Lower bounds from smaller clusters, for charges (+2, −2, −2, +3) of masses (2, 1.5, 1.5, 1) in a plane

Four point charges move in a continuous plane, with H = Σ pᵢ²/2mᵢ + Σᵢ<ⱼ qᵢqⱼ/rᵢⱼ and ħ = 1. Particles 1 to 4 have charges +2, −2, −2, +3 and masses 2, 1.5, 1.5, 1. E is the bottom of the spectrum, at zero total momentum, with identical particles symmetric in space. Labels such as 12 name groups of particles. Bound E by splitting H.

Bounds are rounded outwards (lower ones down, upper ones up). Gaps, and percentages of them, come from the printed numbers.

If H is split into pieces, E is at least the sum of their ground energies. An attraction −g/r with kinetic energy νk²/2, where the momentum k is conjugate to the separation, has the ground energy −2g²/ν. An isolated pair has ν = 1/mᵢ + 1/mⱼ:
attracting pairs | g | ν | energy alone
12, 13 | 4 | 7/6 | −192/7
24, 34 | 6 | 5/3 | −43.2

Drop the repulsions (14, 23) and divide each particle's kinetic energy equally among its attractions. Rounded down, the pairs get ν₁₂ = ν₁₃ = 7/12; ν₂₄ = ν₃₄ = 5/6, so E ≥ −2[2 × 16/(7/12) + 2 × 36/(5/6)] ≥ −282.52. Tuning the shares was found to gain under 1%.

At zero total momentum p₁ can be eliminated, and any combination Σcₙpₙ with cⱼ − cᵢ = 1 (and c₁ = 0) is conjugate to the separation of i and j. A semidefinite program picks
k₁₂ = p₂ + 0.409p₃ + 0.587p₄, ν₁₂ = 0.808
k₁₃ = 0.409p₂ + p₃ + 0.587p₄, ν₁₃ = 0.808
k₂₄ = −0.387p₂ + 0.167p₃ + 0.613p₄, ν₂₄ = 1.252
k₃₄ = 0.167p₂ − 0.387p₃ + 0.613p₄, ν₃₄ = 1.252
To three decimals, Σνk² is 1.166p₂² + 1.166p₃² + 1.498p₄² + 0.998p₂·p₃ + 0.999p₂·p₄ + 0.999p₃·p₄, and twice the kinetic energy is 1.167p₂² + 1.167p₃² + 1.5p₄² + p₂·p₃ + p₂·p₄ + p₃·p₄. Unrounded, the latter minus the former is positive semidefinite. So E ≥ −2[2 × 16/0.808 + 2 × 36/1.252] ≥ −194.23.

A triple can also keep part of a repulsion. Each takes a positive part of the kinetic form, which fixes its three ν (rounded here, with their shares of the isolated values; the rest of each is spent in triples that lack that pair). Its energy is at least inf (hφ)/φ for its Hamiltonian h and any φ > 0 (Barta). Here log φ is a polynomial of 255 terms in compactified distances, and Bernstein expansions verify the infimum. With optimized shares:
123: potential −1.08/r₁₂ − 1.08/r₁₃ + 0.96/r₂₃, with ν₁₂ = 0.3109 (27%), ν₁₃ = 0.3109 (27%), ν₂₃ = 0.0525 (3.9%). Its pair 12 alone would have −7.503, and the triple is above −9.849.
124 (and likewise 134): potential −2.92/r₁₂ − 2.82/r₂₄ + 3/r₁₄, with ν₁₂ = 0.7604 (65%), ν₂₄ = 0.7243 (43%), ν₁₄ = 0.1896 (13%). Its pair 12 alone would have −22.43, and the triple is above −25.978.
234: potential −3.18/r₂₄ − 3.18/r₃₄ + 3.04/r₂₃, with ν₂₄ = 0.8788 (53%), ν₃₄ = 0.8788 (53%), ν₂₃ = 0.1502 (11%). Its pair 24 alone would have −23.01, and the triple is above −28.978.
So E ≥ −9.849 − 2 × 25.978 − 28.978 ≥ −90.79.

From above, 200 correlated Gaussians give E ≤ −78.16, in ball arithmetic. Relative to that energy:
pieces | E ≥ | gap | seconds
pairs, equal shares | −282.52 | 261% | –
pairs, mixed momenta | −194.23 | 149% | 0.03
triples | −90.79 | 16% | 140
Thus −90.79 ≤ E ≤ −78.16, from the row for triples. Triples close 89% of the gap that pairs leave.

The rest is uncertified. The triples' own trial energies add up to −90.08, so up to about 5.6% of their gap comes from bounding them, and the rest from the splitting. With the repulsions dropped, the best triples would give about −187. In the Gaussian state the repulsion is 34.1 (14) and 26.2 (23), or 52% of the pairs' gap of 116.07. Each triple's mean in that state exceeds its bound. The last column is the loss, relative to |E|, of the best splitting without that triple and its copies.
triple | mean | excess, over all copies | loss without it
123 | −7.809 | 2.040 | 1.2%
124 (×2) | −22.756 | 6.444 | 61%
234 | −24.846 | 4.132 | 20%

The relaxations' optimal ⟨1/r⟩, beside the Gaussian state's:
pairs | coupling | pairs' optimum | triples' optimum | Gaussians
12, 13 | −4 | 19.8 | 11 | 10.1
14 | +6 | dropped | 5.0 | 5.68
23 | +4 | dropped | 5.5 | 6.55
24, 34 | −6 | 19.2 | 12 | 11.4